Stark shift of 1,3-difluorobenzene at 80 kV/cm

Treat 1,3-difluorobenzene (SMILES Fc1cccc(F)c1) as a rigid rotor with principal axes a, b and c, ignoring nuclear spin. Its calculated dipole (B3LYP/def2-SVPD) is 1.53 D along the b axis. With no angular momentum about the field, a state is a function of the field's direction n = (x, y, z) in the frame (a, b, c). In GHz, with its rounded rotational constants, a coupling of 0.5034 per D·kV/cm and L = −i n×∇ on the unit sphere,

H = 3.73 L_x² + 1.75 L_y² + 1.19 L_z² − 61.6y.

Bound its lowest eigenvalue E, and how well 80 kV/cm orients the dipole. All claims are about this model, not about experiment.

Bounds, including derived ones and any figure marked "at least", are rounded outwards (lower ones down, upper ones up). Gaps and percentages come from the printed bounds.

The field term alone gives E ≥ −61.6. To use the kinetic energy, take Barta's bound E ≥ min Hψ/ψ with ψ = exp(k·n). The linear part of this local energy is (4.92k_y − 61.6)y, when k_x = k_z = 0, and the rest is −3.73(n×k)_x² − 1.75(n×k)_y² − 1.19(n×k)_z². Cancelling the linear part, with k ≈ (0, 12.5, 0), proves E ≥ −585, worse than before. The better choice k = (0, 2.7, 0) has

Hψ/ψ ≈ −48.316y − 8.675x² − 27.192z².

Add 27.2(x² + y² + z² − 1), which is zero, and complete the squares:

18.52x² + 27.2(y − 0.8882)² + 0.0083z² − 48.656.

Done in exact fractions, this gives E ≥ −48.66.

From above, k = (0, 3.5, 0) has |⟨n⟩| = coth 2|k| − 1/(2|k|) = 0.857145, with |k| = 3.50000, and energy (0.857145/3.50000)(2.46·3.5² − 61.6·3.5). Hence E ≤ −45.42.

For a convergent ladder, keep the spherical harmonics up to J, and within the rest replace the field term by its minimum, −61.6. That lowers H and leaves only shell J + 1 coupled; higher shells lie above 1.19(J + 2)(J + 3) − 61.6. At J = 0 the coupled levels solve E = −61.6²/[3(−56.68 − E)], the rest of shell 1 lies at −58.66 and −56.12, and the bound is the least of all these.

J | lower | Ritz (upper) | gap/|E| | time
0 | −74 | 0 | 161% | 5 ms
1 | −68 | −33 | 76% | 6 ms
2 | −59 | −42 | 37% | 7 ms
3 | −50.6 | −45.1 | 12% | 7 ms
4 | −46.18 | −45.71 | 1.0% | 6 ms
5 | −45.845 | −45.813 | 0.070% | 8 ms
6 | −45.8266 | −45.8247 | 0.0041% | 10 ms
7 | −45.825693 | −45.825605 | 0.00019% | 20 ms
8 | −45.825657 | −45.825653 | 8.7×10⁻⁶% | 20 ms

So the exponentials miss E by 6.2% from below and 0.89% from above, and the ladder passes them at J = 4 and J = 4. Second-order perturbation theory, −(61.6²/4.92)/3 = −257, is too low by at least 210. Harmonic libration about the field, with quanta 12.11 and 21.44, gives half their sum less 61.6, or −44.83, too high by at least 0.99.

E is concave in the field, and its slope against the relative field is −61.6⟨cos⟩, for the angle between dipole and field. At 79.2 and 80.8 kV/cm it is at least −45.29399 and −46.35776, against at most −45.82565 midway. So (−45.29399 + 45.82565)/0.01 ≤ 61.6⟨cos⟩ ≤ (−45.82565 + 46.35776)/0.01, and for 1,3-difluorobenzene ⟨cos⟩ lies in [0.86308, 0.86382]. The next eigenvalue of this H, 2.94 above E without a field, lies in [−33.64520, −33.64511] by the last row's matrices, which is 12.1804 to 12.1806 above it.

Gaps and ratios use the printed bounds unless stated. Intermediate decimals and uncertified values are each rounded from full precision. The comparisons with E use the table's best bounds, which are tighter than the worked exponentials'.